Weighted clusters for the spin-1/2 XXZ model in a field on the stacked Shastry–Sutherland lattice, J = (1, 1, 1), Δ = 0.5, h = 2

Spins 1/2 sit on the infinite stacked Shastry–Sutherland lattice (identical layers directly above each other). Its 3D cell has four sites (A1 to A4), and A3(0,−1,0) is A3 shifted by (0,−1,0) cells. Each cell's 14 bonds form three symmetry classes:
class 1, J₁ = 1: A1–A3, A1–A3(0,−1,0), A1–A4, A1–A4(1,0,0), A2–A3, A2–A3(−1,0,0), A2–A4, A2–A4(0,1,0) (in a layer, making sheets)
class 2, J₂ = 1: A1–A2, A3–A4(1,1,0) (in a layer, making dimers)
class 3, J₃ = 1: A1–A1(0,0,1), A2–A2(0,0,1), A3–A3(0,0,1), A4–A4(0,0,1) (between layers, making chains)
H = Σ J (SˣᵢSˣⱼ + SʸᵢSʸⱼ + Δ SᶻᵢSᶻⱼ) − h Σ Sᶻᵢ counts each bond once, with Δ = 0.5, h = 2 and ħ = 1. Bound the ground-state energy per site, e.

Bounds are rounded outwards (lower ones down, upper ones up). Unless stated otherwise, gaps and percentages come from the printed numbers.

Let t₁, t₂, t₃ be the means of ⟨SˣSˣ + SʸSʸ⟩ over each class, z₁, z₂, z₃ those of ⟨SᶻSᶻ⟩ over each class and m that of ⟨Sᶻ⟩ over the sites. Then e = 2t₁ + 0.5 t₂ + t₃ + z₁ + 0.25 z₂ + 0.5 z₃ − 2m. Let each bond take the field (2/7)|J| from each end. One bond splits by its total Sᶻ, with levels −0.625, 0.375, −9/56, 23/56. Term by term, e ≥ −(7/2) × 0.625 = −2.1875.

Any state bounds e from above. These repeat a unit along the given cell vectors, perhaps with commuting or disjoint gates on top, so that interval arithmetic can evaluate them on the infinite lattice.
optimized unit | repeated by | e ≤
eight unentangled spins | (1,0,0) (0,1,0) (0,0,2) | −0.8602
eight spins with 28 commuting gates exp(−iθSᶻSᶻ), one a bond, in local axes | (1,0,0) (0,1,0) (0,0,2) | −0.9155
one 16-site cluster | (1,0,0) (0,1,2) (0,1,−2) | −0.8964
one 16-site cluster joined by four 4-site gates | (1,1,0) (1,0,−2) (1,−1,0) | −0.9169

For Anderson's cluster bound, spread one cell's total couplings, 8 for t₁, 2 for t₂, 4 for t₃, 4 for z₁, 1 for z₂, 2 for z₃ and −8 for m, over the matching terms in a cluster, to make an operator W. Averaged over its symmetry copies, ⟨W⟩ = 4e in the ground state, so e ≥ λ/4 for its lowest eigenvalue λ. The weights can be tuned, and other terms added with weights that cancel over equivalent places, since neither changes that average. These are six of 49 clusters tried with tuned weights, each the best trade-off of bound and simplicity in its size range, except V, picked as a weaker contrast:
I, A1 with four of its seven neighbours and one further site: A1, A3(0,−1,0), A4(1,0,0), A2(1,−1,0), A1(0,0,1), A1(0,0,−1)
II, A1 with its seven neighbours: A1, A2, A3, A4, A3(0,−1,0), A4(1,0,0), A1(0,0,1), A1(0,0,−1)
III, A1 with its seven neighbours and two further sites: A1, A2, A3, A4, A3(0,−1,0), A4(1,0,0), A1(0,0,1), A1(0,0,−1), A1(1,0,0), A1(0,−1,0)
IV, A1 with its seven neighbours and four further sites: A1, A2, A3, A4, A3(0,−1,0), A4(1,0,0), A1(0,0,1), A1(0,0,−1), A3(0,−1,1), A3(0,−1,−1), A4(1,0,1), A4(1,0,−1)
V, a square with eight of its 16 neighbours: A1, A2, A2(0,0,1), A1(0,0,1), A3, A4, A3(0,0,1), A4(0,0,1), A1(0,0,−1), A2(0,0,−1), A1(0,0,2), A2(0,0,2)
VI, A1 with its seven neighbours and six further sites: A1, A2, A3, A4, A3(0,−1,0), A4(1,0,0), A1(0,0,1), A1(0,0,−1), A2(1,0,0), A2(0,−1,0), A3(0,−1,1), A3(0,−1,−1), A4(1,0,1), A4(1,0,−1)

The table has certified lower bounds on e, with the number of free weights in brackets. The gap is from a row's best bound to the best trial state's energy, relative to that energy's magnitude, 0.9169.
cluster | sites | bonds by class | equal weights | tuned weights | added pair terms | added three-site terms | gap | seconds
I | 6 | 4+1+2 | −1.2383 | −1.0732 (5) | none free | −1.0732 (9) | 17% | 0.6
II | 8 | 6+2+2 | −1.3044 | −1.0045 (10) | −0.9990 (12) | −0.9979 (19) | 8.8% | 2
III | 10 | 8+2+2 | −1.2861 | −1.0024 (13) | −0.9930 (21) | −0.9919 (48) | 8.2% | 8
IV | 12 | 10+4+6 | −1.0929 | −0.9875 (17) | −0.9739 (25) | −0.9707 (75) | 5.9% | 32
V | 12 | 8+4+8 | −1.1937 | −1.0203 (8) | −1.0173 (12) | −1.0150 (46) | 11% | 7
VI | 14 | 14+4+6 | −1.0993 | −0.9852 (22) | −0.9688 (42) | not run | 5.7% | 39
On VI, tuned weights close 63% of the gap from −1.0993 and added pair terms 9.0%. The 10 sites of III beat the 12 of V by 0.0231.

Number the sites of II from 1 to 8. Each row's terms share its weight evenly.
for | terms | equal weight | mean in a ground state of that W | tuned weight
t₁ | 1–3, 1–4 | 8/3 | −0.136 | 1.97
t₁ | 1–5, 1–6 | 8/3 | −0.150 | 5.11
t₁ | 2–3, 2–4 | 8/3 | −0.347 | 0.92
t₂ | 1–2 | 1 | 0.091 | 0.55
t₂ | 5–6 | 1 | 0.033 | 1.45
t₃ | 1–7, 1–8 | 4 | −0.259 | 4
z₁ | 1–3, 1–4 | 4/3 | −0.075 | 3.91
z₁ | 1–5, 1–6 | 4/3 | −0.116 | 0.23
z₁ | 2–3, 2–4 | 4/3 | −0.143 | −0.14
z₂ | 1–2 | 0.5 | 0.026 | 0.97
z₂ | 5–6 | 0.5 | 0.217 | 0.03
z₃ | 1–7, 1–8 | 2 | −0.147 | 2
m | 1 | −1 | −0.199 | −4.5
m | 2 | −1 | −0.062 | −0.28
m | 3, 4 | −2 | 0.262 | −1.43
m | 5, 6 | −2 | 0.467 | −0.51
m | 7, 8 | −2 | 0.402 | −1.28
Equal weights let m be −0.199 on site 1 but 0.467 on the equivalent site 5. Tuning gives these two terms the weights −4.5 and −0.26, and both means become 0.196 in a mixture of the tuned W's lowest states. For total Sᶻ = 0, 1, 2, 3, 4, W's lowest levels are −4.0176, −4.0174, −4.0180, −3.9645, −2.2500, and no other sector goes below the least of them. With these rounded weights, interval Cholesky factorization proves W ≥ −4.0180, so e ≥ −1.0045.

That optimum still tells apart operators that the lattice makes equivalent. Added terms equalize the sets (a) and (b) in turn.
set | added terms | mean just before its turn | weight
(a) | Sᶻ₃Sᶻ₇, Sᶻ₄Sᶻ₇, Sᶻ₃Sᶻ₈, Sᶻ₄Sᶻ₈ | 0.023 | 1.47
(a) | Sᶻ₅Sᶻ₇, Sᶻ₆Sᶻ₇, Sᶻ₅Sᶻ₈, Sᶻ₆Sᶻ₈ | −0.003 | −1.47
(b) | SˣSˣ + SʸSʸ on 3–7, 3–8, 4–7, 4–8 | 0.223 | 0.52
(b) | SˣSˣ + SʸSʸ on 5–7, 5–8, 6–7, 6–8 | 0.216 | −0.52
The 17 earlier weights are now 1.78, 5.22, 1, 0.49, 1.51, 4, 4.24, −0.01, −0.23, 1.02, −0.02, 2, −4.63, −0.28, −1.75, −0.12, −1.22. With this rounding, W ≥ −3.9978, so e ≥ −0.9995, a gain of 0.005. With unrounded weights, the two steps bring 89% and 11% of the gain. The table's −0.9990 comes from a separate certificate, with the weights tuned to seven decimals.

The best lower bound is the table's entry for VI with added pair terms, whose certificate isn't printed. So −0.9688 ≤ e ≤ −0.9169, which is 0.0567 to 0.1086 below the unentangled state's −0.8602. Diagonalizing 16 sites with periods (1,1,0) (1,0,−2) (1,−1,0) gives an uncertified −0.9501.
uncertified mean | optimum of cluster VI | best trial state | difference × coefficient in e
t₁ | −0.2103 | −0.2130 | −0.0054
t₂ | 0.1418 | 0.1821 | 0.0202
t₃ | −0.2363 | −0.2102 | 0.0261
z₁ | 0.0039 | 0.0155 | 0.0116
z₂ | 0.0402 | 0.0483 | 0.0020
z₃ | −0.0028 | 0.0200 | 0.0114
m | 0.1977 | 0.2047 | −0.0140
The last column adds up to 0.0519, which is cluster VI's gap.

Retuning cluster IV, without added terms, at other values of h gives these bounds, beside some of its uncertified means:
h | e ≥ | m
0.5 | −0.8079 | 0.05
1 | −0.8440 | 0.10
1.5 | −0.9039 | 0.14
2.5 | −1.0957 | 0.24
3 | −1.2282 | 0.29
4 | −1.5845 | 0.41
Used as a trial state at another h, the original ground state has energy e + (−m)(h − 2), which can't be below that row's bound. Since e ≤ −0.9169, h = 3 gives m ≤ (−1.2282 + 0.9169)/(−1) ≤ 0.312 and h = 1 gives m ≥ (−0.8440 + 0.9169)/1 ≥ 0.072.